H in a harmonic wire, m = 1: a lower bound from the local energy, built term by term

An electron moves at distance r from a charge 1 fixed at the origin, and at distance ρ from the z axis. A harmonic trap centred on the origin has frequency 0 along z and 0.08 across. E is the lowest level with angular momentum 1 about the z axis. In atomic units
  H = −∇²/2 + V, with V = 2ρ²/625 − 1/r.
A large variational calculation gives E ≈ −0.072453 (computed), and the continuum for this symmetry starts at 0.16. The task is to prove a lower bound without a basis set.

The configurations are 0 ≤ ρ ≤ r. The lowest state is unique and has no nodes beyond those that its symmetry forces, so it is χ times a function of r and ρ, where χ = x + iy. As ∇²χ = 0, ∇²(χf) = χΔf, where Δf = ∇²f + 2∇χ·∇f/χ. Then
  |∇r|² = 1, |∇ρ|² = 1, ∇r·∇ρ = ρ/r, Δr = 4/r, Δρ = 3/ρ.

The local energy of φ = χ exp(−S) is
  W = Hφ/φ = V + ΔS/2 − |∇S|²/2.
For any state ψ of this form, integration by parts gives ⟨ψ|H − W|ψ⟩ = ∫|∇ψ − ψ∇φ/φ|²/2 ≥ 0, so E ≥ inf W (Barta's inequality). Here S must be finite inside the region. It may have cusps, but no kink across a surface, which would add a delta function to W. W is concave in the coefficients of S, so optimizing them is a convex problem with one constraint for each configuration, and only a few constraints are active. Adding a multiple of f to S changes W at the rate Δf/2 − ∇S·∇f. It can raise the best bound by at most its coefficient times the sum of these rates, weighted by the active constraints' Lagrange multipliers. Limits are for ε → 0⁺. Where W diverges, the constraint is that its leading coefficient is not negative, and the rates are those of that coefficient. The rates use the printed coefficients. Multipliers and optimized values are only computed. The multipliers add up to 1, apart from those where W diverges, and negligible ones are left out. “Proved” means that W ≥ the bound, with its denominators cleared, was verified rigorously for all configurations by Bernstein subdivision. Proved bounds are rounded down, and the gaps and their percentages come from the bounds and E as printed.

Start with S = αr, for which
  W = (2α − 1)/r − α²/2 + 2ρ²/625.
With α = 0.5, E ≥ −0.125 is proved, which leaves a gap of 0.053 to the computed E.
At the optimum, the active constraints are:
  (1) r = 1/ε, ρ = 0 (far away, along the axis): W → −α²/2, multiplier 0.5
  (2) r = 2, ρ = 0 (along the axis): W = −α²/2 + α − 1/2, multiplier 0.5
Constraint (2) lies on ρ = 0, where
  W = (2α − 1)/r − α²/2.

Each new term comes from a scan of simple ones, with constants sized from the variational wave function. Every candidate in turn is added, with all the coefficients roughly optimized, and one is picked by how much of the gap it closes, with a penalty for a long Δf. The other candidates shown are sampled afterwards, favouring those that gain, but leaving out any that beat it or nearly tie. Pairs of the candidates shown are tried too, though some may be skipped. A pair is kept only if it looks clearly better than those tried that include the term picked and have no tiny coefficient. The search also tries dropping a term that it added earlier, or changing any constant in it. These tries are reported only when they are adopted.

Round 1. About 60 candidates are tried for a term βf, including these:
  f = ρ²/(1 + r)², Δf = 8/(1 + r)² − 16ρ²/(r(1 + r)³) + 6ρ²/(1 + r)⁴.
  f = ln(10 + ρ), Δf = 3/(ρ(10 + ρ)) − 1/(10 + ρ)². It makes εW → 3β/20 at r = 2 + ε, ρ = ε, so β ≥ 0.
  f = ρ⁴/(r³(1 + r)), Δf = 24ρ²/(r³(1 + r)) − 24ρ⁴/(r⁵(1 + r)) − 6ρ⁴/(r⁴(1 + r)²) + 2ρ⁴/(r³(1 + r)³).
  f = rρ²/(3 + r), Δf = 8r/(3 + r) + 8ρ²/(r(3 + r)) − 10ρ²/(3 + r)² + 2rρ²/(3 + r)³.
  f = ρ²/(10 + ρ), Δf = 8/(10 + ρ) − 7ρ/(10 + ρ)² + 2ρ²/(10 + ρ)³.
  f = ρ², Δf = 8.
  f = ρ⁴/r², Δf = 24ρ²/r² − 18ρ⁴/r⁴.
With all the coefficients optimized again:
  f | rates at (1), (2) | weighted sum | best β | bound
  ρ²/(1 + r)² | 0, 0.44 | 0.22 | no gain (meaning under about 1% of what is left to gain)
  ln(10 + ρ) | +∞, +∞ | +∞ | 0.67 | −0.096
  ρ⁴/(r³(1 + r)) | 0, 0 | 0 | no gain
  rρ²/(3 + r) | 4, 1.6 | 2.8 | 0.023 | −0.077
  ρ²/(10 + ρ) | 0.4, 0.4 | 0.4 | 0.16 | −0.088
  ρ² | 4, 4 | 4 | 0.013 | −0.085
  ρ⁴/r² | 0, 0 | 0 | no gain
Keep rρ²/(3 + r), so that S = αr + βrρ²/(3 + r).
With β = 0.023 and α = 0.523, E ≥ −0.0772 is proved, which leaves a gap of 0.0047.
At the optimum, the active constraints are:
  (1) r = 4.07, ρ = 4.07 (perpendicular to the axis): multiplier 0.74
  (2) r = 2.04, ρ = 0 (along the axis): W = −α²/2 + 50α/51 + 34β/21 − 25/51, multiplier 0.26
Constraint (1) lies on r = ρ, where
  W = (2α − 1)/ρ + 2ρ²/625 + 8βρ/(3 + ρ) − 5βρ²/(3 + ρ)² + βρ³/(3 + ρ)³ − (α + 3βρ²/(3 + ρ) − βρ³/(3 + ρ)²)²/2.

Round 2. About 60 candidates are tried for a term γf, including these:
  f = rρ²/(10 + r), Δf = 8r/(10 + r) + 8ρ²/(r(10 + r)) − 10ρ²/(10 + r)² + 2rρ²/(10 + r)³.
  f = ρ³/(10 + r)², Δf = 15ρ/(10 + r)² − 20ρ³/(r(10 + r)³) + 6ρ³/(10 + r)⁴.
  f = ρ⁴/(r³(10 + r)), Δf = 24ρ²/(r³(10 + r)) − 24ρ⁴/(r⁵(10 + r)) − 6ρ⁴/(r⁴(10 + r)²) + 2ρ⁴/(r³(10 + r)³).
  f = ρ⁴/(5 + r²), Δf = 24ρ²/(5 + r²) − 26ρ⁴/(5 + r²)² + 8r²ρ⁴/(5 + r²)³.
  f = ρ²/(1 + r), Δf = 8/(1 + r) − 8ρ²/(r(1 + r)²) + 2ρ²/(1 + r)³.
With all the coefficients optimized again:
  f | rates at (1), (2) | weighted sum | best γ | bound
  rρ²/(10 + r) | −0.17, 0.68 | 0.051 | 0.0073 | −0.0769
  ρ³/(10 + r)² | −0.033, 0 | −0.024 | −0.20 | −0.0751
  ρ⁴/(r³(10 + r)) | −0.047, 0 | −0.035 | −0.026 | −0.0765
  ρ⁴/(5 + r²) | −1.7, 0 | −1.3 | −0.0026 | −0.0754
  ρ²/(1 + r) | −0.35, 1.3 | 0.079 | 0.0018 | −0.0770
Keep ρ³/(10 + r)², so that S = αr + βrρ²/(3 + r) + γρ³/(10 + r)².
With γ = −0.2, β = 0.032 and α = 0.515, E ≥ −0.0752 is proved, which leaves a gap of 0.0027.
At the optimum, the active constraints are:
  (1) r = 4.29, ρ = 3.88 (at 65° to the axis): multiplier 0.84
  (2) r = 1.4, ρ = 0.7 (at 30° to the axis): multiplier 0.16

Round 3. About 60 candidates are tried for a term δf, including these:
  f = ρ⁴/(50 + r²), Δf = 24ρ²/(50 + r²) − 26ρ⁴/(50 + r²)² + 8r²ρ⁴/(50 + r²)³.
  f = r²ρ²/(5 + r²), Δf = 8r²/(5 + r²) + 18ρ²/(5 + r²) − 26r²ρ²/(5 + r²)² + 8r⁴ρ²/(5 + r²)³.
  f = ρ²/(1 + r)².
  f = ln(20 + r²), Δf = 10/(20 + r²) − 4r²/(20 + r²)².
  f = ρ⁴/(20 + r²), Δf = 24ρ²/(20 + r²) − 26ρ⁴/(20 + r²)² + 8r²ρ⁴/(20 + r²)³.
  f = r²ρ²/(20 + r²), Δf = 8r²/(20 + r²) + 18ρ²/(20 + r²) − 26r²ρ²/(20 + r²)² + 8r⁴ρ²/(20 + r²)³.
With all the coefficients optimized again:
  f | rates at (1), (2) | weighted sum | best δ | bound
  ρ⁴/(50 + r²) | 0.28, 0.11 | 0.25 | 0.0022 | −0.07466
  r²ρ²/(5 + r²) | −0.47, 1.3 | −0.19 | −0.0071 | −0.07419
  ρ²/(1 + r)² | −0.025, 0.51 | 0.061 | 0.015 | −0.07456
  ln(20 + r²) | −0.038, 0.15 | −0.0079 | −0.062 | −0.07484
  ρ⁴/(20 + r²) | 0.20, 0.25 | 0.21 | 0.0020 | −0.07483
  r²ρ²/(20 + r²) | 0.0083, 0.47 | 0.082 | 0.0015 | −0.07502
Keep r²ρ²/(5 + r²), so that S = αr + βrρ²/(3 + r) + γρ³/(10 + r)² + δr²ρ²/(5 + r²).
With δ = −0.007, γ = −0.2, β = 0.042 and α = 0.5137, E ≥ −0.07423 is proved, which leaves a gap of 0.0018.
At the optimum, the active constraints are:
  (1) r = 2.57, ρ = 2.11 (at 55° to the axis): multiplier 0.6
  (2) r = 5.2, ρ = 5 (at 74° to the axis): multiplier 0.4

Round 4. About 60 candidates are tried for a term ηf, including these:
  f = r/(10 + ρ²), Δf = 40(10 − 2r² + ρ²)/(r(10 + ρ²)³). It makes ε²W → −η²/4802 at r = 1/ε + 2, ρ = 2, so η = 0.
  f = ρ⁴/r².
  f = r/(5 + ρ²), Δf = 20(5 − 2r² + ρ²)/(r(5 + ρ²)³). It makes ε²W → −8η²/6561 at r = 1/ε + 2, ρ = 2, so η = 0.
  f = ln(10 + r), Δf = 4/(r(10 + r)) − 1/(10 + r)².
With all the coefficients optimized again:
  f | rates at (1), (2) | weighted sum | best η | bound
  ρ⁴/r² | 2.6, −3.0 | 0.36 | 0.0013 | −0.07383
  ln(10 + r) | 0.0136, −0.0231 | −0.0011 | −1.1 | −0.07322
Keep ln(10 + r), so that S = αr + βrρ²/(3 + r) + γρ³/(10 + r)² + δr²ρ²/(5 + r²) + η ln(10 + r).
With η = −1.1, δ = −0.014, γ = −0.055, β = 0.04254 and α = 0.6121, E ≥ −0.07323 is proved, which leaves a gap of 0.00078.

In all, S = 0.6121r + 0.04254rρ²/(3 + r) − 0.055ρ³/(10 + r)² − 0.014r²ρ²/(5 + r²) − 1.1 ln(10 + r)
gives E ≥ −0.07323. The gap is 1.5% of the first one, and 0.33% of the binding energy. Optimized, all the terms give −0.07322, and leaving out one that was added earlier would give:
  without rρ²/(3 + r): −0.0788
  without ρ³/(10 + r)²: −0.07384
  without r²ρ²/(5 + r²): −0.0751